Making a bootstrap see the offset charge of a circuit of four Josephson junctions on three islands

Superconducting islands 1, 2 and 3 and the ground, 0, are joined by the junctions 1–0, 1–3, 2–3 and 3–0. A junction of the default area, 1, has capacitance C and Josephson energy 1, in units of e²/2C. A further capacitance C joins each of 1–2 and 2–3. H = 4(n − g)ᵀc⁻¹(n − g) + V, where c is the capacitance matrix in units of C, nⱼ = −i ∂/∂φⱼ counts Cooper pairs, with no cut-off, the offset charges are g = (0.5, 0.5, 0.25), and
  V = −cos φ₁ − cos φ₃ − cos(φ₁ − φ₃) − cos(φ₂ − φ₃).
Bound the ground energy E₀.

Bounds, including those on the charging energy, ε and the shift, are rounded outwards (lower ones down, upper ones up). Gaps and percentages come from the printed numbers.

Here c = [3, −1, −1; −1, 3, −2; −1, −2, 4], so the charging energy at g = 0 is (32n₁² + 48n₁n₂ + 40n₁n₃ + 44n₂² + 56n₂n₃ + 32n₃²)/13. With the offsets it is (32n₁² + 48n₁n₂ + 40n₁n₃ + 44n₂² + 56n₂n₃ + 32n₃² − 66n₁ − 82n₂ − 64n₃ + 45)/13. With uⱼ = exp(iφⱼ), n − g has the same commutators as n, so squares alone can't prove more than the ground energy at g = 0. But charges are integers, which makes each of these products P nonnegative:
  n₁(n₁ − 1), n₂(n₂ − 1), n₃(n₃ − 1), (n₁ + n₂ − 1)(n₁ + n₂ − 2), (n₁ + n₃)(n₁ + n₃ − 1), (n₂ + n₃)(n₂ + n₃ − 1), (n₁ − n₃)(n₁ − n₃ − 1), (n₁ − n₂)(n₁ − n₂ − 1), (n₂ − n₃)(n₂ − n₃ − 1), (n₁ + n₂ + n₃ − 1)(n₁ + n₂ + n₃ − 2)

Subtracting
  0.2n₁(n₁ − 1) + 0.6n₂(n₂ − 1) + 0.1(n₁ + n₂ + n₃ − 1)(n₁ + n₂ + n₃ − 2)
leaves the charging energy (281n₁² + 454n₁n₂ + 374n₁n₃ + 349n₂² + 534n₂n₃ + 307n₃² − 595n₁ − 703n₂ − 601n₃ + 424)/130, which is at least 0.2184 for all real n. Its offset can only raise the energy, so E₀ ≥ 0.2184 + min ε, where ε is the local energy of any exp F under (281n₁² + 454n₁n₂ + 374n₁n₃ + 349n₂² + 534n₂n₃ + 307n₃²)/130 + V. Take
  F = 0.33 cos φ₁ + 0.3 cos φ₃ + 0.38 cos(φ₁ − φ₃) + 0.48 cos(φ₂ − φ₃)
  ∂₁F = −0.33 sin φ₁ − 0.38 sin(φ₁ − φ₃)
  ∂₂F = −0.48 sin(φ₂ − φ₃)
  ∂₃F = −0.3 sin φ₃ + 0.38 sin(φ₁ − φ₃) + 0.48 sin(φ₂ − φ₃)
  ε = (−1172413 − 1019000 cos φ₁ − 115200 cos φ₂ − 993752 cos φ₃ + 306009 cos 2φ₁ + 370260 cos(φ₁ + φ₃) − 1343860 cos(φ₁ − φ₃) − 291840 cos(φ₁ − φ₂) − 1428800 cos(φ₂ − φ₃) + 276300 cos 2φ₃ + 235752 cos(2φ₁ − φ₃) + 126720 cos(φ₁ + φ₂ − φ₃) + 273600 cos(φ₁ − 2φ₃) − 126720 cos(φ₁ − φ₂ + φ₃) + 115200 cos(φ₂ − 2φ₃) + 309016 cos(2φ₁ − 2φ₃) + 291840 cos(φ₁ + φ₂ − 2φ₃) + 281088 cos(2φ₂ − 2φ₃))/2600000
A sum of squares proves ε ≥ −1.83, so E₀ ≥ −1.6116. On the charge states (0, 0, 1), (0, 1, 0), (1, 0, 0), (1, 0, 1), (1, 1, −1), (1, 1, 0),
  H = [1, −0.5, −0.5, −0.5, 0, 0; −0.5, 7/13, 0, 0, −0.5, −0.5; −0.5, 0, 11/13, −0.5, −0.5, 0; −0.5, 0, −0.5, 19/13, 0, −0.5; 0, −0.5, −0.5, 0, 21/13, −0.5; 0, −0.5, 0, −0.5, −0.5, 21/13],
and the vector (0.82, 1, 0.77, 0.56, 0.56, 0.52) gives E₀ ≤ −0.41.

Level L imposes ⟨O†O⟩ ≥ 0 on products of up to L of V's exponentials, or up to L − 1 and one charge, and ⟨O†PO⟩ ≥ 0 on products of up to L − 1. The duals are checked exactly. The gap is the distance to the best upper bound, relative to the shift E₀(g) − E₀(0) ≈ 0.157.

L | free moments | lower bound without P | with P | gap | seconds
1 | 38 | −1.53 | −1.47 | 3.4 | 0.08
2 | 340 | −1.1424 | −0.9955 | 0.34 | 8

A trial state with all |nⱼ| ≤ 9 gives E₀ ≤ −0.942. At g = 0, the last bound without P and a similar trial state put E₀(0) in [−1.1424, −1.0992], so the shift lies in [0.1037, 0.2004]. At level 2 the heaviest term with P is about 0.69 O†PO, with P = n₂(n₂ − 1) and O ≈ 1 − 0.2u₂u₃⁻¹ − 0.2u₂⁻¹u₃, rounded to tenths and without any smaller terms.

kept at level 2 (selected cases) | lower bound | part of the full gain
no P | −1.1424 | 0%
only ⟨P⟩ ≥ 0 | −1.1180 | 16.6%
only single islands' P | −1.0266 | 78.8%
only P = n₁(n₁ − 1) | −1.0969 | 31.0%
only P = n₂(n₂ − 1) | −1.0633 | 53.8%
only P = n₃(n₃ − 1) | −1.1394 | 2.0%
only P = (n₁ + n₂ − 1)(n₁ + n₂ − 2) | −1.1424 | 0%
only P = (n₁ + n₃)(n₁ + n₃ − 1) | −1.1391 | 2.2%
only P = (n₂ + n₃)(n₂ + n₃ − 1) | −1.1264 | 10.9%
only P = (n₁ + n₂ + n₃ − 1)(n₁ + n₂ + n₃ − 2) | −1.1061 | 24.7%
everything | −0.9955 | 100%

The last optimum without P has ⟨n⟩ = g, and its least ⟨P⟩ is ⟨n₂(n₂ − 1)⟩ = −0.091, which no integer charge allows.

As the first offset varies, with the products P shifted to follow it:

g₁ | E₀, from level 2 and a trial state
0 | [−1.024, −0.969]
0.2 | [−1.051, −0.997]
0.4 | [−1.025, −0.969]
0.6 | [−0.967, −0.919]
0.8 | [−0.966, −0.919]